An electron in a layer with a Coulomb-like wall potential, an electric field and a magnetic field: Temple and Lehmann bounds

In effective atomic units, H = −½ d²/dz² − 1/z + 2z + 0.125z² acts in the 1D continuum region 0 < z < 2, with ψ = 0 on both walls. The electric force is 2, towards the left wall. A magnetic field B = 0.5 lies in the plane of the walls, and the momentum along them centres its parabola at z = 0. Enclose E, the second level.

Bounds, including intermediate ones, are rounded outwards (lower ones down, upper ones up). Gaps and percentages come from the printed numbers.

If E < ρ ≤ E₃, the third level, then (H − E)(H − ρ) ≥ 0. That gives Temple's E ≥ ⟨H⟩ − variance/(ρ − ⟨H⟩) whenever ⟨H⟩ < ρ. The terms 2z + 0.125z² are at least 0. Removing the wall at z = 2 lowers every level, to the Coulomb level n = 3, so E₃ ≥ −1²/(2·3²) ≥ −0.05556. A share 0.21 of the kinetic energy holds −1/z above its level n = 1, −0.5/0.21. The other 0.79 sees the empty cavity, whose third level exceeds 11.1, so E₃ ≥ 0.79·11.1 − 0.5/0.21 ≥ 6.388. The tangent 1/z ≤ (3/32)/z² + 8/3 turns the empty cavity's Bessel order 1/2 into 1/4. That function's third positive zero exceeds 9.042, so E₃ ≥ 9.042²/8 − 8/3 ≥ 7.553. Rounding down, take ρ = 7.5.

Put z = 2x and write ψ = f(x). On 0 < x < 1,
  Hf = [−x f″ − (4 − 32x² − 4x³)f]/(8x).
The measure is dx, and f needs f(0) = 0 and f(1) = 0. The first four basis functions are
  f₁ = x − x²,  Hf₁ = −1/4 + ½x + 4x² − (7/2)x³ − ½x⁴
  f₂ = x² − x³,  Hf₂ = −1/4 + (1/4)x + ½x² + 4x³ − (7/2)x⁴ − ½x⁵
  f₃ = x³ − x⁴,  Hf₃ = −(3/4)x + x² + ½x³ + 4x⁴ − (7/2)x⁵ − ½x⁶
  f₄ = x⁴ − x⁵,  Hf₄ = −(3/2)x² + 2x³ + ½x⁴ + 4x⁵ − (7/2)x⁶ − ½x⁷
i, j | ⟨fᵢ, fⱼ⟩ | ⟨fᵢ, Hfⱼ⟩ | ⟨Hfᵢ, Hfⱼ⟩
1, 1 | 1/30 | 1/14 | 1187/5040
1, 2 | 1/60 | 19/420 | 2003/10080
2, 2 | 1/105 | 43/1260 | 511/2640
1, 3 | 1/105 | 151/5040 | 477/3080
2, 3 | 1/168 | 1/40 | 12443/73920
3, 3 | 1/252 | 367/18480 | 21643/131040
1, 4 | 1/168 | 1/48 | 3077/24640
2, 4 | 1/252 | 23/1232 | 19433/131040
3, 4 | 1/360 | 25/1584 | 90947/576576
4, 4 | 1/495 | 3169/240240 | 57727/360360

The 2×2 secular equation 21ε² − 164ε + 207 = 0 has roots 1.5832 and 6.2265 (rounded up), so E ≤ 6.2265. Lehmann's vector, which maximizes the Temple bound, is near
  f = f₁ + f₂ = x − x³,
  Hf = −1/2 + (3/4)x + (9/2)x² + ½x³ − 4x⁴ − ½x⁵,
with ⟨H⟩ = 247/96 ≈ 2.5729 and variance 4.228. Subtracting 4.228/4.927 ≈ 0.8581 gives E ≥ 1.714.
The 3×3 secular equation 792ε³ − 16224ε² + 82620ε − 91375 = 0 has roots 1.5329, 5.6647 and 13.288 (rounded up), so E ≤ 5.6647. Lehmann's vector is near
  f = 3f₁ − 10f₂ + 5f₃ = 3x − 13x² + 15x³ − 5x⁴,
  Hf = 7/4 − (19/4)x + 12x² − 48x³ + (107/2)x⁴ − (25/2)x⁵ − (5/2)x⁶,
with ⟨H⟩ = 13115/2332 ≈ 5.624 and variance 3.918. Subtracting 3.918/1.876 ≈ 2.088 gives E ≥ 3.53.
The 4×4 secular equation ε⁴ − 44.6643ε³ + 589.598ε² − 2559.20ε + 2691.69 ≈ 0 has roots 1.5318, 5.6190, 12.506 and 25.008 (rounded up), so E ≤ 5.6190. Lehmann's vector is near
  f = 3f₁ − 5f₂ − 10f₃ + 10f₄ = 3x − 8x² − 5x³ + 20x⁴ − 10x⁵,
  Hf = 1/2 + (31/4)x − (31/2)x² − (31/2)x³ − 19x⁴ + (155/2)x⁵ − 30x⁶ − 5x⁷,
with ⟨H⟩ = 16795/2951 ≈ 5.691 and variance 1.029. Subtracting 1.029/1.809 ≈ 0.569 gives E ≥ 5.122.

More polynomials close the gap, which is given relative to Δ = E₃ − E ≈ 5.97:
functions | Ritz upper | Temple with Ritz's vector | Lehmann lower | gap/Δ | seconds
2 | 6.3 | −1.8 | 1.7 | 0.77 | 0.003
3 | 5.7 | 3.3 | 3.6 | 0.35 | 0.003
4 | 5.62 | 4.40 | 5.13 | 0.082 | 0.004
5 | 5.583 | 5.553 | 5.571 | 0.0020 | 0.006
7 | 5.58235 | 5.58075 | 5.58175 | 1.0e-4 | 0.009
9 | 5.5823360 | 5.5823265 | 5.5823328 | 5.4e-7 | 0.01
12 | 5.58233588904 | 5.58233588848 | 5.58233588889 | 2.5e-11 | 0.02

The lower bound that each floor gives, with four functions (the last is min Hψ/ψ for a polynomial with two nodes):
floor | ρ | Lehmann
free atom | −0.05556 | no bound
shared kinetic energy | 6.388 | 4.234
inverse-square tangent | 7.553 | 5.155
local energy | 11.54 | 5.564
At ρ = 7.5, raising the lower bound from 5.13 to 5.58233588889 closes 92% of the 4-function gap.

Local-energy bounds on the same level with ∂ψ/∂z = −σψ at z = 2:
σ | lower | upper
0 | 4.0763 | 4.0764
0.5 | 4.3292 | 4.3293
5 | 5.1339 | 5.1340
∞ (ψ = 0) | 5.5823 | 5.5824